Two electrons and a fixed charge of −0.5 in a trap: a lower bound from the local energy, built term by term

Electrons 1 and 2 move around a fixed centre of charge −0.5. Their distances from it are a and b, and from each other u, and ∇ acts on the coordinates of both. A harmonic trap of frequency 0.15 pulls both towards the centre. E is the ground-state energy. In atomic units
  H = −∇²/2 + V, with V = 1/(2a) + 1/(2b) + 1/u + 9a²/800 + 9b²/800.
A large variational calculation gives E ≈ 1.029333 (computed). The task is to prove a lower bound without a basis set.

The configurations are |a − b| ≤ u ≤ a + b. The cosines of the triangle's angles at 1, 2 and the centre are c₁ = (a² + u² − b²)/(2au), c₂ = (b² + u² − a²)/(2bu) and c = (a² + b² − u²)/(2ab). The lowest state is unique and has no nodes, so it is a function of a, b and u that is symmetric in a and b. With Δ = ∇²,
  |∇a|² = 1, |∇b|² = 1, |∇u|² = 2, ∇a·∇b = 0, ∇a·∇u = c₁, ∇b·∇u = c₂, Δa = 2/a, Δb = 2/b, Δu = 4/u.

The local energy of φ = exp(−S) is
  W = Hφ/φ = V + ΔS/2 − |∇S|²/2.
For any state ψ of this form, integration by parts gives ⟨ψ|H − W|ψ⟩ = ∫|∇ψ − ψ∇φ/φ|²/2 ≥ 0, so E ≥ inf W (Barta's inequality). Here S must be finite inside the region. It may have cusps, but no kink across a surface, which would add a delta function to W. W is concave in the coefficients of S, so optimizing them is a convex problem with one constraint for each configuration, and only a few constraints are active. Adding a multiple of f to S changes W at the rate Δf/2 − ∇S·∇f. It can raise the best bound by at most its coefficient times the sum of these rates, weighted by the active constraints' Lagrange multipliers. Limits are for ε → 0⁺. Where W diverges, the constraint is that its leading coefficient is not negative, and the rates are those of that coefficient. The rates use the printed coefficients. Multipliers and optimized values are only computed. The multipliers add up to 1, apart from those where W diverges, and negligible ones are left out. “Proved” means that W ≥ the bound, with its denominators cleared, was verified rigorously for all configurations by Bernstein subdivision. Proved bounds are rounded down, and the gaps and their percentages come from the bounds and E as printed.

Start with S = α(a + b) + βu + γ(a² + b²), for which
  W = (2α + 1)/(2a) + (2α + 1)/(2b) + (2β + 1)/u + 6γ − β² + 9a²/800 + 9b²/800 − (α + 2γa)²/2 − (α + 2γb)²/2 − βc₁(α + 2γa) − βc₂(α + 2γb).
With γ = 0.075, β = −0.17 and α = −0.14, E ≥ 0.975 is proved, which leaves a gap of 0.054 to the computed E.
At the optimum, the active constraints are:
  (1) a = 3.67, b = 3.67, u = 5.99 (109° apart as seen from the centre): multiplier 1
  (2) a = 2/ε, b = 1/ε, u = 1/ε (both far away, in line on the same side of the centre): ε²W → 9/160 − 10γ², multiplier 1.3
Constraint (1) lies on a = b, where
  W = −β²(4b² − u²)/(4b²) + (2α + 1)/b + (2β + 1)/u + 6γ + 9b²/400 − (α + 0.5βu/b + 2γb)².

Each new term comes from a scan of simple ones, with constants sized from the variational wave function. Every candidate in turn is added, with all the coefficients roughly optimized, and one is picked by how much of the gap it closes, with a penalty for a long Δf. The other candidates shown are sampled afterwards, favouring those that gain, but leaving out any that beat it or nearly tie. Pairs of the candidates shown are tried too, though some may be skipped. A pair is kept only if it looks clearly better than those tried that include the term picked and have no tiny coefficient. The search also tries dropping a term that it added earlier, or changing any constant in it. These tries are reported only when they are adopted.

Round 1. About 130 candidates are tried for a term δf, including these:
  f = au/(3 + a + u)² + bu/(3 + b + u)².
  f = ab, Δf = 2a/b + 2b/a.
  f = ln(100 + a² + b²), Δf = 12/(100 + a² + b²) − 4a²/(100 + a² + b²)² − 4b²/(100 + a² + b²)².
  f = (a − b)²/(3 + a + b)², Δf = 4(a − b)/(a(3 + a + b)²) − 4(a − b)/(b(3 + a + b)²) + 4/(3 + a + b)² − 4(a − b)²/(a(3 + a + b)³) − 4(a − b)²/(b(3 + a + b)³) + 12(a − b)²/(3 + a + b)⁴.
  f = au/(10 + a + u)² + bu/(10 + b + u)².
With all the coefficients optimized again:
  f | rates at (1), (2) | weighted sum | best δ | bound
  au/(3 + a + u)² + bu/(3 + b + u)² | −0.0078, 0 | −0.0078 | −2.0 | 0.991
  ab | 0.0052, −0.6 | −0.77 | no gain (meaning under about 1% of what is left to gain)
  ln(100 + a² + b²) | 0.012, 0 | 0.012 | 2.5 | 1.004
  (a − b)²/(3 + a + b)² | 0.019, 0 | 0.019 | 1.0 | 0.995
  au/(10 + a + u)² + bu/(10 + b + u)² | −0.0028, 0 | −0.0028 | −5.1 | 0.990
Keep ln(100 + a² + b²), so that S = α(a + b) + βu + γ(a² + b²) + δ ln(100 + a² + b²).
With δ = 2.5, γ = 0.075, β = −0.19 and α = −0.297, E ≥ 1.003 is proved, which leaves a gap of 0.026.
At the optimum, the active constraints are:
  (1) a = 5.8, b = 3, u = 6.05 (80° apart as seen from the centre): multiplier 0.61
  (2) a = 3.7, b = 2.4, u = 6.1 (in line on opposite sides of the centre): multiplier 0.27
  (3) a = 4.35, b = 2.15, u = 6.5 (in line on opposite sides of the centre): multiplier 0.12
  (4) a = 2/ε, b = 1/ε, u = 1/ε (both far away, in line on the same side of the centre): ε²W → 9/160 − 10γ², multiplier 0.15

Round 2. About 120 candidates are tried for a term ηf, including these:
  f = au/(3 + a + u)² + bu/(3 + b + u)².
  f = ln(10 + a + u) + ln(10 + b + u), Δf = 2/(a(10 + a + u)) + 4/(u(10 + a + u)) − (3 + 2c₁)/(10 + a + u)² + 2/(b(10 + b + u)) + 4/(u(10 + b + u)) − (3 + 2c₂)/(10 + b + u)².
  f = (a − b)²/(20 + u), Δf = 4(a − b)/(a(20 + u)) − 4(a − b)/(b(20 + u)) + 4/(20 + u) − 4(a − b)²/(u(20 + u)²) + 4(a − b)(c₂ − c₁)/(20 + u)² + 4(a − b)²/(20 + u)³.
  f = u/(20 + a + b), Δf = 4/(u(20 + a + b)) − 2(c₁ + c₂)/(20 + a + b)² − 2u/(a(20 + a + b)²) − 2u/(b(20 + a + b)²) + 4u/(20 + a + b)³.
  f = ln(3 + a + u) + ln(3 + b + u), Δf = 2/(a(3 + a + u)) + 4/(u(3 + a + u)) − (3 + 2c₁)/(3 + a + u)² + 2/(b(3 + b + u)) + 4/(u(3 + b + u)) − (3 + 2c₂)/(3 + b + u)².
  f = au/(10 + a + u)² + bu/(10 + b + u)².
With all the coefficients optimized again:
  f | rates at (1), (2), (3), (4) | weighted sum | best η | bound
  au/(3 + a + u)² + bu/(3 + b + u)² | −0.0083, 0.0037, 0.0062, 0 | −0.0033 | −1.7 | 1.0057
  ln(10 + a + u) + ln(10 + b + u) | −0.028, 0.026, 0.015, 0 | −0.0083 | −2.2 | 1.0173
  (a − b)²/(20 + u) | −0.050, 0.037, −0.033, 0 | −0.024 | −0.056 | 1.0044
  u/(20 + a + b) | −0.00056, −0.0016, −0.0045, 0 | −0.0013 | −11 | 1.0127
  ln(3 + a + u) + ln(3 + b + u) | −0.049, 0.030, 0.014, 0 | −0.020 | −0.63 | 1.0151
  au/(10 + a + u)² + bu/(10 + b + u)² | −0.0047, 0.0045, 0.0045, 0 | −0.0011 | −2.3 | 1.0049
Keep ln(10 + a + u) + ln(10 + b + u), so that S = α(a + b) + βu + γ(a² + b²) + δ ln(100 + a² + b²) + η(ln(10 + a + u) + ln(10 + b + u)).
With η = −2.2, δ = 2, γ = 0.071, β = 0.04 and α = −0.125, E ≥ 1.0167 is proved, which leaves a gap of 0.013.
At the optimum, the active constraints are:
  (1) a = 5.39, b = 3.67, u = 7.04 (100° apart as seen from the centre): multiplier 0.77
  (2) a = 1.9, b = 1.9, u = 3.8 (in line on opposite sides of the centre): multiplier 0.21
  (3) a = 4.41, b = 4.16, u = 6.18 (92° apart as seen from the centre): multiplier 0.02
Constraint (2) lies on a = 0.5u, b = 0.5u, where
  W = (4α + 2β + 3)/u + 6γ + 9u²/1600 + 8η/(u(10 + 1.5u)) − 5η/(10 + 1.5u)² + 6δ/(100 + 0.5u²) − δu²/(100 + 0.5u²)² − (α + β + γu + 3η/(10 + 1.5u) + δu/(100 + 0.5u²))².

Round 3. About 110 candidates are tried for a term ζf, including these:
  f = b²/(3 + a + u)² + a²/(3 + b + u)².
  f = b²/(30 + a + u)² + a²/(30 + b + u)².
  f = ln(50 + a²) + ln(50 + b²), Δf = 6/(50 + a²) − 4a²/(50 + a²)² + 6/(50 + b²) − 4b²/(50 + b²)².
  f = au/(50 + a + b + u) + bu/(50 + a + b + u).
  f = a²/(5 + a) + b²/(5 + b), Δf = 6/(5 + a) − 6a/(5 + a)² + 2a²/(5 + a)³ + 6/(5 + b) − 6b/(5 + b)² + 2b²/(5 + b)³.
  f = u²/(3 + a + b), Δf = 12/(3 + a + b) − 2u²/(a(3 + a + b)²) − 2u²/(b(3 + a + b)²) − 4u(c₁ + c₂)/(3 + a + b)² + 4u²/(3 + a + b)³.
One more from the sample is left out, because its weighted sum of rates is unreliable.
With all the coefficients optimized again:
  f | rates at (1), (2), (3) | weighted sum | best ζ | bound
  b²/(3 + a + u)² + a²/(3 + b + u)² | 0.0025, 0.058, 0.0080 | 0.014 | 0.64 | 1.0224
  b²/(30 + a + u)² + a²/(30 + b + u)² | −0.00105, 0.00493, −0.000251 | 0.00022 | 14 | 1.0189
  ln(50 + a²) + ln(50 + b²) | −0.039, 0.13, −0.022 | −0.0032 | no gain
  au/(50 + a + b + u) + bu/(50 + a + b + u) | −0.0529, 0.164, −0.0179 | −0.0067 | −0.38 | 1.0181
  a²/(5 + a) + b²/(5 + b) | −0.23, 0.81, −0.14 | −0.0098 | no gain
  u²/(3 + a + b) | −0.077, 0.58, 0.12 | 0.065 | 0.014 | 1.0177
Keep b²/(3 + a + u)² + a²/(3 + b + u)², so that S = α(a + b) + βu + γ(a² + b²) + δ ln(100 + a² + b²) + η(ln(10 + a + u) + ln(10 + b + u)) + ζ(b²/(3 + a + u)² + a²/(3 + b + u)²).
With ζ = 0.6, η = −2.5, δ = 1.3, γ = 0.072, β = 0.079 and α = −0.1, E ≥ 1.0222 is proved, which leaves a gap of 0.0071.
At the optimum, the active constraints are:
  (1) a = 5.27, b = 2.48, u = 4.92 (68° apart as seen from the centre): multiplier 0.37
  (2) a = 2.93, b = 2.93, u = 4.65 (105° apart as seen from the centre): multiplier 0.33
  (3) a = 6.7, b = 3.4, u = 10.1 (in line on opposite sides of the centre): multiplier 0.3

Round 4. About 90 candidates are tried for a term κf, including these:
  f = (a − u)²/(3 + a + u)² + (b − u)²/(3 + b + u)².
  f = au + bu, Δf = 4a/u + 2u/a + 4b/u + 2u/b + 2c₁ + 2c₂.
  f = au/(a + u) + bu/(b + u).
  f = abu/(20 + a + b + u)².
  f = ln(1 + a) + ln(1 + b), Δf = 2/(a(1 + a)) − 1/(1 + a)² + 2/(b(1 + b)) − 1/(1 + b)².
With all the coefficients optimized again:
  f | rates at (1), (2), (3) | weighted sum | best κ | bound
  (a − u)²/(3 + a + u)² + (b − u)²/(3 + b + u)² | 0.020, 0.025, −0.019 | 0.010 | 0.15 | 1.0238
  au + bu | 2.56, 6.56, −11.3 | −0.28 | no gain
  au/(a + u) + bu/(b + u) | 0.019, 0.24, −0.38 | −0.028 | −0.045 | 1.0233
  abu/(20 + a + b + u)² | 0.0036, 0.0092, −0.012 | 0.00077 | 0.26 | 1.0226
  ln(1 + a) + ln(1 + b) | −0.023, 0.063, −0.095 | −0.016 | −0.24 | 1.0251
Keep ln(1 + a) + ln(1 + b), so that S = α(a + b) + βu + γ(a² + b²) + δ ln(100 + a² + b²) + η(ln(10 + a + u) + ln(10 + b + u)) + ζ(b²/(3 + a + u)² + a²/(3 + b + u)²) + κ(ln(1 + a) + ln(1 + b)).
With κ = −0.24, ζ = 0.7, η = −2.3, δ = 0.5, γ = 0.0727, β = 0.0637 and α = −0.0232, E ≥ 1.0249 is proved, which leaves a gap of 0.0044.
At the optimum, the active constraints are:
  (1) a = 5.04, b = 2.65, u = 5.41 (83° apart as seen from the centre): multiplier 0.7
  (2) a = 5.8, b = 5.8, u = 11.6 (in line on opposite sides of the centre): multiplier 0.16
  (3) a = 2.35, b = 2.35, u = 4.7 (in line on opposite sides of the centre): multiplier 0.14
  (4) a = 2 + ε, b = ε, u = 2 (electron 2 at the centre, in line on the same side of the centre): εW → α − 8ζ/125 + η/12 + κ + 1/2, multiplier 0.012

Round 5. About 70 candidates are tried for a term νf, including these:
  f = ln(20 + u²), Δf = 12/(20 + u²) − 8u²/(20 + u²)².
  f = b/(3 + a + u) + a/(3 + b + u).
  f = b(a − u)/(3 + a + u) + a(b − u)/(3 + b + u).
  f = (a − b)²/(2 + u), Δf = 4(a − b)/(a(2 + u)) − 4(a − b)/(b(2 + u)) + 4/(2 + u) − 4(a − b)²/(u(2 + u)²) + 4(a − b)(c₂ − c₁)/(2 + u)² + 4(a − b)²/(2 + u)³.
  f = ln(100 + u²), Δf = 12/(100 + u²) − 8u²/(100 + u²)².
  f = ln(2 + a − b + u) + ln(2 − a + b + u), Δf = 2/(a(2 + a − b + u)) − 2/(b(2 + a − b + u)) + 4/(u(2 + a − b + u)) − 2(2 + c₁ − c₂)/(2 + a − b + u)² − 2/(a(2 − a + b + u)) + 2/(b(2 − a + b + u)) + 4/(u(2 − a + b + u)) − 2(2 − c₁ + c₂)/(2 − a + b + u)².
  f = 1/(5 + a + b + u), Δf = −2/(a(5 + a + b + u)²) − 2/(b(5 + a + b + u)²) − 4/(u(5 + a + b + u)²) + 4(2 + c₁ + c₂)/(5 + a + b + u)³.
With all the coefficients optimized again:
  f | rates at (1), (2), (3), (4) | weighted sum | best ν | bound
  ln(20 + u²) | 0.024, −0.17, 0.12, 0 | 0.0064 | 0.24 | 1.0262
  b/(3 + a + u) + a/(3 + b + u) | −0.0097, 0.00017, 0.052, 0.063 | 0.0013 | 0.33 | 1.0254
  b(a − u)/(3 + a + u) + a(b − u)/(3 + b + u) | 0.011, 0.29, −0.30, 0.56 | 0.019 | 0.0048 | 1.0252
  (a − b)²/(2 + u) | −0.11, 0.15, 0.30, −1 | −0.023 | −0.036 | 1.0255
  ln(100 + u²) | 0.021, −0.11, 0.053, 0 | 0.0045 | 0.68 | 1.0268
  ln(2 + a − b + u) + ln(2 − a + b + u) | 0.011, −0.18, 0.076, 0.33 | −0.0065 | −0.034 | 1.0253
  1/(5 + a + b + u) | 0.00065, 0.0029, −0.0047, −0.012 | 0.00012 | no gain
Keep ln(100 + u²), so that S = α(a + b) + βu + γ(a² + b²) + δ ln(100 + a² + b²) + η(ln(10 + a + u) + ln(10 + b + u)) + ζ(b²/(3 + a + u)² + a²/(3 + b + u)²) + κ(ln(1 + a) + ln(1 + b)) + ν ln(100 + u²).
With ν = 0.7, κ = −0.26, ζ = 0.68, η = −1.9, δ = 0.25, γ = 0.07495, β = −0.0452 and α = −0.0368, E ≥ 1.0266 is proved, which leaves a gap of 0.0027.

In all, S = −0.0368(a + b) − 0.0452u + 0.07495(a² + b²) + 0.25 ln(100 + a² + b²) − 1.9(ln(10 + a + u) + ln(10 + b + u)) + 0.68(b²/(3 + a + u)² + a²/(3 + b + u)²) − 0.26(ln(1 + a) + ln(1 + b)) + 0.7 ln(100 + u²)
gives E ≥ 1.0266. The gap is 5.0% of the first one. Optimized, all the terms give 1.0268, and leaving out one that was added earlier would give:
  without ln(100 + a² + b²): 1.0257
  without ln(10 + a + u) + ln(10 + b + u): 1.0181
  without b²/(3 + a + u)² + a²/(3 + b + u)²: 1.0193
  without ln(1 + a) + ln(1 + b): 1.0231